A self-gravitating Bose mixture of 10 + 2 particles with masses 1 and 2

In the 3D continuum (ħ = 1), 10 bosons A of mass 1 and 2 bosons B of mass 2 attract through −g/r, with g = 1 for AA, 4 for BB and 2 for AB. Bound the lowest energy E at zero total momentum.

Final and intermediate bounds are rounded outwards (lower ones down, upper ones up). Gaps come from the printed bounds.

1. Sharing the kinetic energy. Give like pairs k = (pᵢ − pⱼ)/2, and unlike ones, with i in A, k = xpᵢ − ypⱼ, where x + y = 1. Each k is conjugate to its pair's separation, so if the kinetic energy is Σ ak², H is a sum of hydrogen atoms, each at least −g²/(4a). Let S and S′ be each species' sum of p², and ±Q its total momentum. Then Σ k² is (10S − Q²)/4 over AA, (2S′ − Q²)/4 over BB, and 2x²S + 10y²S′ + 2xyQ² over AB. Matching the kinetic energy fixes the three a. The best x below comes from a scan.
x = 1/2: (13/72)(10S − Q²)/4 + (1/72)(2S′ − Q²)/4 + (7/72)(S/2 + 5S′/2 + Q²/2) = S/2 + S′/4,
so E ≥ −(45·1²/(13/72) + 4²/(1/72) + 20·2²/(7/72))/4 = −50598/91 ≥ −556.1.
x = 2/3: (1/7)(10S − Q²)/4 + (1/7)(2S′ − Q²)/4 + (9/56)(8S/9 + 10S′/9 + 4Q²/9) = S/2 + S′/4,
so E ≥ −(45·1²/(1/7) + 4²/(1/7) + 20·2²/(9/56))/4 = −8323/36 ≥ −231.2.
x = 0.73: (9845/86528)(10S − Q²)/4 + (17749/86528)(2S′ − Q²)/4 + (4375/21632)(1.0658S + 0.729S′ + 0.3942Q²) = S/2 + S′/4,
so E ≥ −(45·1²/(9845/86528) + 4²/(17749/86528) + 20·2²/(4375/21632))/4 ≥ −217.3.

2. Local energy. For ψ > 0, E is at least the least Hψ/ψ (Barta). Take a product of e^(−cr) over pairs, with c = μg and μ the reduced mass. Every 1/r cancels, each pair leaves −c²/(2μ), and each angle leaves −w cos θ, with w the product of the corner's two c over its mass. Maximize each triangle's three angles together. With unit vectors eᵢ along the opposite sides, taken round the triangle, Σ wᵢ cos θᵢ = w₁w₂w₃(Σ 1/wᵢ² − |Σ eᵢ/wᵢ|²)/2. Drop the square, unless one 1/w outweighs the other two: then the maximum is on a line, the two larger w less the smallest. Here c = 1/2 for AA, 4 for BB and 4/3 for AB, and the pairs leave −45·(1/4) − 8 − 20·(4/3) = −551/12.
120 triangles AAA: w = 1/4, 1/4, 1/4 give at most 3·(1/4)/2 = 0.375
90 triangles AAB: w = 2/3, 2/3, 8/9 give at most ((8/9)·(2/3)/(2/3) + (8/9)·(2/3)/(2/3) + (2/3)·(2/3)/(8/9))/2 ≤ 1.139
Ten triangles ABB: w = 16/9, 8/3, 8/3 give at most ((8/3)·(8/3)/(16/9) + (8/3)·(16/9)/(8/3) + (8/3)·(16/9)/(8/3))/2 ≤ 3.778
So E ≥ −551/12 − 120·0.375 − 90·1.139 − 10·3.778 = −34681/150 ≥ −231.3.

3. Product states. Any state bounds E from above, by −V²/(4T) after the best dilation, where V is its attraction and T its kinetic energy less the centre of mass's. N particles of mass m add N(1/m − 1/14)⟨p²⟩/2 to T. Clouds from e^(−ar) and e^(−br) have ⟨1/r₁₂⟩ = ab(a² + 3ab + b²)/(a + b)³, which is 5a/8 at a = b. For e^(−ar²/2) and e^(−br²/2) it's 2√(ab/(π(a + b))). T is 65/14 of an A's ⟨p²⟩ plus 3/7 of a B's.
With A in e^(−4r) and B in e^(−7r), T = (65/14)·16 + (3/7)·49 = 667/7 and V = 45·5·4/8 + 4·5·7/8 + 40·4·7·(4² + 3·4·7 + 7²)/11³ ≥ 255.37. So E ≤ −255.37²/(4·(667/7)) ≤ −171.1.
With A in e^(−3r²/2) and B in e^(−4r²), T = 1.5·((65/14)·3 + (3/7)·8) = 729/28 and V = (2/√π)(45·√(3/2) + 4·√4 + 40·√(24/11)) ≥ 137.88. So E ≤ −137.88²/(4·(729/28)) ≤ −182.5.

Result: −217.3 ≤ E ≤ −182.5. Relative to the trial state's total binding, 182.5, the gaps are 205% (shared kinetic energy at x = 1/2), 26.7% (shared kinetic energy at x = 2/3), 19.1% (shared kinetic energy at x = 0.73) and 26.7% (local energy). Alone, each species' energy is at least −N²(N − 1)mg²/16 (Hall–Post), or −225/4 − 8 in all, so mixing gains at least 118.2.

Second case. 10 bosons A of mass 1 and 2 bosons B of mass 2 attract through −g/r, with g = 1 for AA, 1 for BB and 1 for AB.

1. Sharing the kinetic energy.
x = 1/2: (13/72)(10S − Q²)/4 + (1/72)(2S′ − Q²)/4 + (7/72)(S/2 + 5S′/2 + Q²/2) = S/2 + S′/4,
so E ≥ −(45·1²/(13/72) + 1²/(1/72) + 20·1²/(7/72))/4 = −11988/91 ≥ −131.8.
x = 2/3: (1/7)(10S − Q²)/4 + (1/7)(2S′ − Q²)/4 + (9/56)(8S/9 + 10S′/9 + 4Q²/9) = S/2 + S′/4,
so E ≥ −(45·1²/(1/7) + 1²/(1/7) + 20·1²/(9/56))/4 = −2009/18 ≥ −111.7.
x = 5/8: (5/32)(10S − Q²)/4 + 0.10625(2S′ − Q²)/4 + 0.14(25S/32 + 45S′/32 + 15Q²/32) = S/2 + S′/4,
so E ≥ −(45·1²/(5/32) + 1²/0.10625 + 20·1²/0.14)/4 = −13098/119 ≥ −110.1.

2. Local energy. Here c = 1/2 for AA, 1 for BB and 2/3 for AB, and the pairs leave −45·(1/4) − 1/2 − 20·(1/3) = −221/12.
120 triangles AAA: w = 1/4, 1/4, 1/4 give at most 3·(1/4)/2 = 0.375
90 triangles AAB: w = 1/3, 1/3, 2/9 give at most ((1/3)·(1/3)/(2/9) + (1/3)·(2/9)/(1/3) + (1/3)·(2/9)/(1/3))/2 ≤ 0.4723
Ten triangles ABB: w = 4/9, 1/3, 1/3 give at most ((4/9)·(1/3)/(1/3) + (4/9)·(1/3)/(1/3) + (1/3)·(1/3)/(4/9))/2 ≤ 0.5695
So E ≥ −221/12 − 120·0.375 − 90·0.4723 − 10·0.5695 = −41857/375 ≥ −111.7.

3. Product states. T is 65/14 of an A's ⟨p²⟩ plus 3/7 of a B's.
With A in e^(−5r) and B in e^(−7r), T = (65/14)·25 + (3/7)·49 = 1919/14 and V = 45·5·5/8 + 5·7/8 + 20·5·7·(5² + 3·5·7 + 7²)/12³ ≥ 217.51. So E ≤ −217.51²/(4·(1919/14)) ≤ −86.2.
With A in e^(−2r²) and B in e^(−7r²/2), T = 1.5·((65/14)·4 + (3/7)·7) = 453/14 and V = (2/√π)(45·√2 + √(7/2) + 20·√(28/11)) ≥ 109.92. So E ≤ −109.92²/(4·(453/14)) ≤ −93.3.

Result: −110.1 ≤ E ≤ −93.3. Relative to the trial state's total binding, 93.3, the gaps are 41.3% (shared kinetic energy at x = 1/2), 19.7% (shared kinetic energy at x = 2/3), 18.0% (shared kinetic energy at x = 5/8) and 19.7% (local energy). Alone, each species' energy is at least −N²(N − 1)mg²/16 (Hall–Post), or −225/4 − 1/2 in all, so mixing gains at least 36.5.

Third case. 10 bosons A of mass 1 and 2 bosons B of mass 2 attract through −g/r, with g = 1 for AA, 2 for BB and 3 for AB.

1. Sharing the kinetic energy.
x = 1/2: (13/72)(10S − Q²)/4 + (1/72)(2S′ − Q²)/4 + (7/72)(S/2 + 5S′/2 + Q²/2) = S/2 + S′/4,
so E ≥ −(45·1²/(13/72) + 2²/(1/72) + 20·3²/(7/72))/4 = −54342/91 ≥ −597.2.
x = 2/3: (1/7)(10S − Q²)/4 + (1/7)(2S′ − Q²)/4 + (9/56)(8S/9 + 10S′/9 + 4Q²/9) = S/2 + S′/4,
so E ≥ −(45·1²/(1/7) + 2²/(1/7) + 20·3²/(9/56))/4 = −1463/4 ≥ −365.8.
x = 3/4: (13/128)(10S − Q²)/4 + (29/128)(2S′ − Q²)/4 + (7/32)(9S/8 + 5S′/8 + 3Q²/8) = S/2 + S′/4,
so E ≥ −(45·1²/(13/128) + 2²/(29/128) + 20·3²/(7/32))/4 ≥ −320.9.

2. Local energy. Here c = 1/2 for AA, 2 for BB and 2 for AB, and the pairs leave −45·(1/4) − 2 − 20·3 = −293/4.
120 triangles AAA: w = 1/4, 1/4, 1/4 give at most 3·(1/4)/2 = 0.375
90 triangles AAB: w = 1, 1, 2 give at most (2·1 + 2·1 + 1/2)/2 = 2.25
Ten triangles ABB: w = 4, 2, 2 give at most (4·2/2 + 4·2/2 + 2·2/4)/2 = 4.5
So E ≥ −293/4 − 120·0.375 − 90·2.25 − 10·4.5 = −1463/4 ≥ −365.8.

3. Product states. T is 65/14 of an A's ⟨p²⟩ plus 3/7 of a B's.
With A in e^(−4r) and B in e^(−7r), T = (65/14)·16 + (3/7)·49 = 667/7 and V = 45·5·4/8 + 2·5·7/8 + 60·4·7·(4² + 3·4·7 + 7²)/11³ ≥ 309.31. So E ≤ −309.31²/(4·(667/7)) ≤ −251.0.
With A in e^(−r²) and B in e^(−5r²/2), T = 1.5·((65/14)·2 + (3/7)·5) = 120/7 and V = (2/√π)(45·√1 + 2·√(5/2) + 60·√(10/7)) ≥ 135.26. So E ≤ −135.26²/(4·(120/7)) ≤ −266.8.

Result: −320.9 ≤ E ≤ −266.8. Relative to the trial state's total binding, 266.8, the gaps are 124% (shared kinetic energy at x = 1/2), 37.1% (shared kinetic energy at x = 2/3), 20.3% (shared kinetic energy at x = 3/4) and 37.1% (local energy). Alone, each species' energy is at least −N²(N − 1)mg²/16 (Hall–Post), or −225/4 − 2 in all, so mixing gains at least 208.5.